Casimir inequalities for the spin-2 Heisenberg J₁–J₃ chain

Each site n ∈ ℤ has a spin Sₙ of length 2 (ħ = 1), and

H = Σₙ [2 Sₙ·Sₙ₊₁ + 3 Sₙ·Sₙ₊₃].

Bound the ground-state energy per site, e, in exact rationals by adding angular momenta.

Bounds are rounded outwards (lower ones down, upper ones up), but a fraction's decimal after ≈ is rounded to the nearest. The gap and percentages come from the printed bounds, and the one after “at most” is rounded up.

Averaged over n, let x = ⟨Sₙ·Sₙ₊₁⟩ and y = ⟨Sₙ·Sₙ₊₃⟩, so that e = 2x + 3y. A block here is two groups of spins, with one coupling inside each and one between them. The pairs in a group of total length A add up to [A(A + 1) − Σs(s + 1)]/2, and groups of lengths A ≥ B have a scalar product in [−B(A + 1), AB]. A block's lowest level is a linear inequality on the means, and a linear program combines these.

Single bonds give x ≥ −6 and y ≥ −6, so e ≥ −12 − 18 = −30.

Blocks of three spins:
- S₁·(S₂ + S₄) ≥ −2×(4 + 1), so x + y ≥ −10 (the last optimum had −12).
- S₄·(S₁ + S₇) ≥ −2×(4 + 1), so y ≥ −5 (was −6).
Then e = 2(x + y) + y ≥ −20 − 5 = −25. An optimal point is x = −5, y = −5.

Blocks of four spins:
- S₂·(S₁ + S₃ + S₅) ≥ −2×(6 + 1), so 2x + y ≥ −14 (was −15).
- S₄·(S₁ + S₃ + S₇) ≥ −2×(6 + 1), so x + 2y ≥ −14 (was −15).
Then e = (1/3)(2x + y) + (4/3)(x + 2y) ≥ −14/3 − 56/3 = −70/3 ≈ −23.3333. An optimal point is x = −14/3, y = −14/3.

Blocks of five spins:
- S₄·(S₁ + S₃ + S₅ + S₇) ≥ −2×(8 + 1), so x + y ≥ −9 (was −28/3).
Then e = (x + y) + (x + 2y) ≥ −9 − 14 = −23. An optimal point is x = −4, y = −5. Such blocks of six gain nothing in x and y alone.

All two-group blocks of up to six among seven consecutive spins, with 6 unknowns, stay at −23.

From above, take products of blocks in which two groups at full length are coupled to their least total spin. The projection theorem gives the moments, and a bond between blocks has their product. Periods of 1, 2, 3, 4 and 6 sites were searched.
- Single spins, repeated every two sites: point S₁ up and S₂ down. Then x = −4 and y = −4, so e ≤ −20.
- Pairs: nothing lower was found.
- Up to four spins: nothing lower was found.

Numerically, locally translation-invariant density matrices on 5 spins certify e ≥ −24.014 (0.9 s), and a matrix-product state of bond dimension 32 certifies e ≤ −21.806 (1 s). The gap between the rational bounds −23 and −20 is 3.00, about 14% of |e| ≈ 21.806. By the numerical bounds, the rational lower bound's own error is at most 40% of that gap.

The matrix-product state has x = −4.264 and y = −4.426 (uncertified). Its excess over −23, which includes its own error, is the sum of each inequality's slack times its multiplier:

inequality | slack | multiplier | product
x + y ≥ −9 | 0.310 | 1 | 0.310
x + 2y ≥ −14 | 0.884 | 1 | 0.884

These products, from the rounded means, add up to 1.194.

With coupling J on the y bonds, e = 2x + Jy. Other blocks then matter too:
- S₂·(S₁ + S₃) ≥ −2×(4 + 1), so x ≥ −5.

J | optimal x, y | e ≥
0 to 2 | −5, −4 | −10 − 4J
2 to 8 | −4, −5 | −8 − 5J